An infinite alternating linear chain of HeH, with a cell of 3.4 bohr

The chain runs along x with period a = 3.4 bohr, and each cell holds He at (0, 0, 0) and H at (1/2, 0, 0), given as (x/a, y, z) with y and z in bohr. The nuclei are clamped point charges, Z = 2 and 1. Electrons, N = 3 per cell, move in all of three-dimensional space with kinetic energy p²/2 and repulsion 1/r (atomic units). Bound the ground-state energy per cell, e, in the limit of long periodic supercells. Then do the same for a second geometry (zigzag chain), with N = 3. That chain runs along x with period a = 3 bohr, and each cell holds He at (0, 0.45, 0) and H at (1/2, −0.45, 0), given as (x/a, y, z) with y and z in bohr.

Bounds are rounded outwards (lower ones down, upper ones up). Gaps, percentages and bounds on energy differences come from the printed numbers.

From below. Replace the repulsion by erf(r/s)/r with s = 1.3, which is smaller and has a positive Fourier transform. Its energy then lies above its tangent at any reference charge (Onsager). Neutralize each nucleus by Gaussian clouds ∝ exp(−r²/w²), with the charges He 1.2 (w = 0.41) + 0.8 (w = 1.4); H 0.6 (w = 0.58) + 0.4 (w = 2.6). The electrons become independent, and a cloud of charge q adds q erf(r/√(w² + s²))/r to its nucleus's potential, which makes it short-ranged:

r | 0.4 | 0.8 | 2 | 4
He | −3.6 | −1.2 | −0.078 | −0.00062
H | −1.9 | −0.67 | −0.080 | −0.0052

The constants per cell are −N/(s√π) = −1.302 for the electrons' self-energy, −1.524 for the clouds', and 0.670 from the leftover repulsions Σqq′ erfc(d/√(w² + w′² + s²))/d between sites at distance d. They come from these pairs, at unrounded d:

pair | d | number per cell | energy
He–H | 1.700 | 2 | 0.623
He–He | 3.400 | 1 | 0.016
H–H | 3.400 | 1 | 0.025
He–H | 5.100 | 2 | 0.006
others | – | – | 0.0004

Neumann walls can only lower the levels, so cut space at a centred tube of cross-section 8 × 8. Outside it the potential exceeds −0.0086, and electrons that find no lower level are placed at that floor. Each screened nucleus's potential is negative from the walls on, so adding its mirror images lowers the potential inside and makes it periodic. Those bands are certified with 3913 cosine and plane waves, where a Schur complement for the others costs 0.15, and on 24 k-points, where concavity in k costs 0.0022. With both allowances they sum to at least −2.155, and the occupied ones, with all but the farthest waves' part of that complement, are:

band | parity | near k = 0 | sampled range | electrons | energy
1 | even in y, even in z | −1.084 | −1.084 to −0.947 | 2 | −2.041
2 | even in y, even in z | 0.008 | −0.158 to 0.045 | 0.83 | −0.087
The floor takes the other 0.17 of the 3 electrons, with energy −0.001. The energies total −2.129. Concavity, the farthest waves and rounding take off another 0.026.

From above. Take Bloch orbitals that vanish on the walls (3472 waves, periodic parts frozen around each of 8 k-points). Confining the electric field to the tube can only raise its energy (Thomson), which bounds the electrostatics by an Ewald sum over mirror images. The freezing damps exchange at separation r by no more than a factor 1 − (r/14)², and what lies beyond is negative and dropped.

trial state | kinetic | ions and Hartree ≤ | exchange ≤ | e ≤ | time
unpolarized | 3.584 | −5.287 | −1.333 | −3.03 | 2 s

The lower bound depends on the clouds as follows, each with its own s. The sums list the three constants in the order above, and gaps are relative to the trial state's exchange energy.

clouds | s | constants + bands | e ≥ | gap to −3.03, over 1.333 | time
points (w = 0) | 1.7 | −0.996 − 1.659 + 0.377 − 2.218 | −4.50 | 110% | 14 s
He 2 (w = 0.76); H 1 (w = 1.6) | 1.3 | −1.302 − 1.554 + 0.670 − 2.133 | −4.32 | 97% | 13 s
He 1.2 (w = 0.41) + 0.8 (w = 1.4); H 0.6 (w = 0.58) + 0.4 (w = 2.6) | 1.3 | −1.302 − 1.524 + 0.670 − 2.155 | −4.32 | 97% | 13 s

At fixed clouds, s trades two losses, measured here in the best trial state: the dropped repulsion erfc(r/s)/r, mirror images included, and the energy of the density's fluctuations about its mean.

s | dropped repulsion | fluctuations | constants + bands | e ≥
0.59 | 0.180 | 1.70 | −2.869 − 2.170 + 0.486 − 0.825 | −5.38
0.91 | 0.364 | 0.836 | −1.860 − 1.834 + 0.548 − 1.397 | −4.55
1.3 | 0.618 | 0.433 | −1.302 − 1.524 + 0.670 − 2.155 | −4.32
1.6 | 0.823 | 0.287 | −1.058 − 1.342 + 0.789 − 2.796 | −4.41
2 | 1.10 | 0.182 | −0.846 − 1.153 + 0.964 − 3.589 | −4.63

The walls can also be moved in. The spreads are the electrons' uncertified rms y and z.

tube | potential outside ≥ | e ≥ (Neumann) | spread | e ≤ (Dirichlet) | spread
5 × 5 | −0.085 | −4.40 | some at the floor | −2.96 | 0.620, 0.620
6 × 6 | −0.039 | −4.34 | some at the floor | −3.01 | 0.662, 0.662
8 × 8 | −0.0086 | −4.32 | some at the floor | −3.03 | 0.712, 0.712

So −4.32 ≤ e ≤ −3.03, a gap of 0.430 per electron. Per cell it is 97% of the trial exchange energy and 43% of the upper bound's size. Narrowing the tube to 5 × 5 costs 0.08 below and 0.07 above, and there the proved floor outside, which is not sharp, limits the Fermi level. At s = 1.3 the two losses make up 47.9% and 33.6% of the gap, and the band sum's allowances 11.8%, which leaves 6.7% for the rest.

The second chain. With s = 1.3 and the clouds He 1.5 (w = 0.52) + 0.5 (w = 2.1); H 0.7 (w = 0.76) + 0.3 (w = 2.2), the pair terms include 0.534 from 2 He–H at 1.749, 0.066 from 1 He–He at 3.000, 0.024 from 1 H–H at 3.000 and 0.008 from 2 He–H at 4.589. In a tube of 9 × 8, the floor outside is −0.0072 and the bands fill to −0.0253:

band | parity | near k = 0 | sampled range | electrons | energy
1 | even in z | −1.116 | −1.116 to −0.919 | 2 | −2.050
2 | even in z | −0.053 | −0.092 to 0.024 | 1 | −0.057
The energies total −2.107. Concavity, the farthest waves and rounding take off another 0.057.

trial state | kinetic | ions and Hartree ≤ | exchange ≤ | e ≤ | time
unpolarized | 3.472 | −5.195 | −1.253 | −2.97 | 2 s

clouds | s | constants + bands | e ≥ | gap to −2.97, over 1.253 | time
points (w = 0) | 1.7 | −0.996 − 1.659 + 0.354 − 2.224 | −4.53 | 125% | 18 s
He 2 (w = 0.79); H 1 (w = 1.5) | 1.3 | −1.302 − 1.543 + 0.614 − 2.104 | −4.34 | 109% | 18 s
He 1.5 (w = 0.52) + 0.5 (w = 2.1); H 0.7 (w = 0.76) + 0.3 (w = 2.2) | 1.3 | −1.302 − 1.497 + 0.633 − 2.164 | −4.33 | 109% | 18 s

s | dropped repulsion | fluctuations | constants + bands | e ≥
0.59 | 0.171 | 1.77 | −2.869 − 2.111 + 0.428 − 0.835 | −5.39
0.91 | 0.344 | 0.900 | −1.860 − 1.798 + 0.498 − 1.418 | −4.58
1.3 | 0.588 | 0.487 | −1.302 − 1.497 + 0.633 − 2.164 | −4.33
1.6 | 0.791 | 0.336 | −1.058 − 1.319 + 0.764 − 2.811 | −4.43
2 | 1.07 | 0.223 | −0.846 − 1.135 + 0.965 − 3.652 | −4.67

tube | potential outside ≥ | e ≥ (Neumann) | spread | e ≤ (Dirichlet) | spread
6 × 5 | −0.088 | −4.40 | some at the floor | −2.88 | 0.822, 0.626
7 × 6 | −0.038 | −4.36 | 1.06, 0.783 | −2.93 | 0.867, 0.667
9 × 8 | −0.0072 | −4.33 | 1.11, 0.837 | −2.97 | 0.979, 0.729

So −4.33 ≤ e ≤ −2.97, a gap of 0.453 per electron. Per formula unit, the second energy minus the first lies between −1.30 and 1.35, though the upper bounds alone differ by 0.06.